Spin-polarized electrons in a Landau level at ν = 4/9 with V₁ and V₃ repulsion: bounds in the thermodynamic limit

Spin-polarized electrons are restricted to a Landau level of the infinite plane, at filling ν = 4/9. Pairs of relative angular momentum m have the energies V₁ = 1 and V₃ = 0.25, and the others none. The magnetic length is 1. Bound e, the least energy per particle of a translation-invariant state.

Bounds are rounded outwards (lower ones down, upper ones up). Gaps come from the printed numbers.

Uniform Hartree–Fock has e₀ = 2ν Σ V_m = 10/9. Fourier components b_G of the local filling add Σ b_G² U(G)/(2ν), where U = 4 Σ V_m L_m(G²) exp(−G²/2) = (5 − 7 G² + (3/2) G⁴ − (1/6) G⁶) exp(−G²/2). These periodic states (the crystals are triangular), averaged over translations, bound e from above. Each shows its first shells with |b_G| > 0.002, with U at the unrounded G, and r collects the other shells and the rounding.
Stripes of wave number 1.55, G ≈ 1.55, 3.10, 4.65: e₀ + (9/8)·[2·0.313²·(−1.646) + 2·0.054²·(−0.587) + 2·0.092²·(−0.023) + r] ≤ 0.743, with r ≈ −0.001.
Electron crystal, G ≈ 1.80, 3.11, 3.59: e₀ + (9/8)·[6·0.197²·(−1.508) + 6·0.045²·(−0.581) + 6·0.010²·(−0.306) + r] ≤ 0.707, with r ≈ −0.0015.
Two-electron bubbles, G ≈ 1.27, 2.20, 2.54: e₀ + (9/8)·[6·0.177²·(−1.378) + 6·0.027²·(−1.124) + 6·0.055²·(−0.893) + r] ≤ 0.781, with r ≈ −0.014.
Three-electron bubbles, G ≈ 1.04, 1.80, 2.07: e₀ + (9/8)·[6·0.173²·(−0.583) + 6·0.036²·(−1.508) + 6·0.058²·(−1.237) + r] ≤ 0.940, with r ≈ −0.011.

The pair projector on m has the Fourier transform 4π L_m(q²) exp(−q²/2), with Laguerre's L_m. A positive-definite interaction costs at least its Hartree energy less its self-energy, which for that projector is ν − (−1)^m per particle. Pairs with even m don't occur, so their energies can be changed freely, and the others can be lowered. So use any pair energies w_m with w_m ≤ V_m for odd m and P(x) = Σ w_m L_m(x) ≥ 0 for x = q² ≥ 0. Then e ≥ −(5/9) Σ_even w_m + (13/9) Σ_odd w_m.
With w₀, …, w₄ = 1.86, 1, 0.563, 0.25, 0.125, Σ w_m L_m(x) = 3.798 − 3.376 x + 2.063 x²/2! − 0.75 x³/3! + 0.125 x⁴/4!. An exact root count shows P ≥ 0, with local minima of 0.00037 at q ≈ 1.73 and 0.012 at q ≈ 3.00. So e ≥ (−5/9)·2.548 + (13/9)·1.25 ≥ 0.390.

The table gives the best such bound, with w_m to six places, as more m are used. It also describes the dual optimum (uncertified): the rings where P = 0, which carry all its structure factor, and its pairs per particle in each channel, which would be 8/9 without correlations.
m ≤ | e ≥ | gap | first rings, q | pairs, m = 1, 3, … | time
0 | 0.000 | 175% | – | – | 6 ms
2 | 0.000 | 175% | – | – | 70 ms
4 | 0.390 | 78% | 1.73, 3.00 | 0.12, 1.06 | 0.2 s
6 | 0.390 | 78% | 1.73, 3.00 | 0.12, 1.06, 2.61 | 0.3 s
8 | 0.391 | 78% | 1.73, 3.00 | 0.13, 1.03, 2.60, 0.06 | 0.5 s
12 | 0.416 | 72% | 1.72, 2.44, 3.11 | 0.10, 1.27, 2.07, 0.01 | 0.4 s
20 | 0.417 | 72% | 1.71, 2.43, 3.11 | 0.11, 1.23, 2.10, 0.03 | 0.6 s
32 | 0.419 | 71% | 1.71, 2.26, 2.67 | 0.10, 1.28, 2.03, 0.06 | 1 s
So 0.419 ≤ e ≤ 0.707, with the lower bound from the row m ≤ 32, whose own certificate isn't printed. Gaps are shares of e₀ − 0.707 ≈ 0.404, and include the trial state's error.

Other fillings, with m ≤ 20:
ν | e ≥ | e ≤ | best state tried
1/6 | 0.000 | 0 | Laughlin 1/5 with quasiholes
1/4 | 0.000 | 0.099 | electron crystal
1/3 | 0.047 | 0.317 | electron crystal
2/5 | 0.255 | 0.545 | electron crystal
1/2 | 0.621 | 0.911 | electron crystal